23 + 4 unequal charges on the sphere S² with the Coulomb repulsion 1/r

27 classical particles lie on the unit sphere in ℝ³: 23 of kind A with charge q = 1 and 4 of kind B with charge q = 2. A pair at chord distance r has the energy qq′ times 1/r. Enclose the lowest total energy E₀.

Bounds are rounded outwards (lower ones down, upper ones up). Unless stated otherwise, gaps come from the printed bounds, and shares of the gap are rounded so that they add up.

With t = x·y = 1 − r²/2, two unit charges have f(t) = 1/(2 − 2t)^(1/2). The zonal polynomials of S² are P₁ = t, P₂ = (3t² − 1)/2, P₃ = (5t³ − 3t)/2, P₄ = (35t⁴ − 30t² + 3)/8, … By the addition theorem, Σ_ij z_i z_j P_k(t_ij) ≥ 0 for any weights z.

First take z = q. Then any h = Σ c_k P_k ≤ f with c₁, c₂, … ≥ 0 gives E₀ ≥ [961c₀ − 39h(1)]/2, as Σq = 31 and Σq² = 39. That is the Delsarte–Yudin problem for M = 961/39 ≈ 24.641 equal particles. If their low multipoles vanished, a particle's partners would have Σ t^j = M⟨t^j⟩ − 1, with the uniform average ⟨t^j⟩, that is −1, 7.2137, −1, 3.9282, −1, 2.5201, … The best h of degree m touches f at the nodes t of their Gauss or Radau rule, with weights w, and proves 19.5 Σ w f. The table skips some m, and uses the unrounded t and w.
m | t (w) | f(t) | lower bound
1 | −0.042 (23.64) | 0.6926 | 319.2
2 | −1 (5.88), 0.274 (17.77) | 0.5000, 0.8301 | 344.8
3 | −0.599 (11.69), 0.502 (11.95) | 0.5591, 1.002 | 361.0
4 | −1 (2.57), −0.332 (11.91), 0.603 (9.16) | 0.5000, 0.6127, 1.122 | 367.81
5 | −0.792 (6.33), −0.072 (10.24), 0.672 (7.07) | 0.5283, 0.6829, 1.235 | 371.78
7 | −0.887 (3.49), −0.452 (6.89), 0.160 (7.7), 0.717 (5.56) | 0.5147, 0.5867, 0.7715, 1.329 | 373.76

A single h touches f at the same t for all pairs, whatever their charges. Instead give pairs of the kinds a and b their own h_ab = c_ab + Σ G_k[a, b] P_k ≤ f. If the matrices G_k are positive semidefinite, each multipole term T_k = ½ Σ_ij q_i q_j G_k[a_i, a_j] P_k(t_ij) is nonnegative, and E is a constant plus Σ_pairs qq′(f − h_ab) + Σ T_k. A certificate of degree 4, checked in interval arithmetic, is
h_AA = 0.85069 + 0.5982 P₁ + 0.3739 P₂ + 0.2076 P₃ + 0.0812 P₄
h_AB = 0.84539 + 0.5707 P₁ + 0.3378 P₂ + 0.1694 P₃ + 0.0569 P₄
h_BB = 0.83809 + 0.5445 P₁ + 0.3053 P₂ + 0.1388 P₃ + 0.0399 P₄
The G_k pass an exact positivity test, with determinants 2.1×10⁻⁵, 4.3×10⁻⁵, 0.00012, 2.3×10⁻⁶. The constant is qq′c_ab for each pair, less ½q² Σ_k G_k[a, a] for each particle:
E₀ ≥ 253 × 0.85069 + 184 × 0.84539 + 24 × 0.83809 − 11.5 × 1.2609 − 8 × 1.0285 = 368.16214.

Semidefinite programs give the best certificates. The middle columns are the dual optimum's nearest shell with at least 0.05 partners, as t (partners), and are uncertified.
degree | A around A | A around B | B around B | lower bound | seconds
1 | −0.025 (22) | −0.059 (23) | −0.095 (3) | 319.3 | 0.06
2 | 0.298 (16.83) | 0.25 (16.36) | 0.199 (2.78) | 344.9 | 0.07
4 | 0.635 (8.77) | 0.566 (8.03) | 0.49 (1.86) | 368.18 | 0.1
6 | 0.746 (5.4) | 0.65 (6.3) | 0.539 (1.11) | 374.04 | 0.2
9 | 0.767 (4.36) | 0.683 (6.49) | 0.023 (1.15) | 374.990 | 0.3
15 | 0.77 (4.25) | 0.681 (6.53) | 0.022 (1.7) | 375.023 | 0.5
24 | 0.77 (4.25) | 0.681 (6.52) | 0.022 (1.69) | 375.024 | 1.0

The best of 800 numerical descents (point group C1) has its nearest pairs in these ranges (up to four in a row).
pairs | t (partners) | energy of all such pairs
A around A | 0.81 to 0.68 (4.7), 0.6 to 0.58 (0.17), 0.49 to −0.06 (7.39), −0.14 to −0.99 (9.74) | 215.8858
A around B | 0.72 to 0.65 (4), 0.34 (0.25), 0.25 to −0.004 (6.25), −0.15 to −0.98 (12.5) | 136.5894
B around B | 0.59 to 0.57 (2), 0.02 (0.5), −0.32 (0.5) | 22.7489
So 375.024 ≤ E₀ ≤ 375.225. Relative to the correlation energy (the 85.78 saved over random positions), the gap is 1.7% with a single h of degree 7, and with matrices 65% at degree 1, 35% at 2, 8.2% at 4, 1.4% at 6, 0.27% at 9, 0.24% at 15 and 0.23% at 24.

From unrounded values, the last gap comes from f − h on AA pairs (35%), f − h on BB pairs (13%), T₉ (9%), T₁ (6%) and other terms, each no larger (37% in all). In the degree-24 certificate, the top eigenvectors of G₁, G₂, …, times the charges, weight a B 1.85, 1.71, 1.52, 1.29, 1, 0.64, 0.14 times as much as an A, against the charge ratio 2.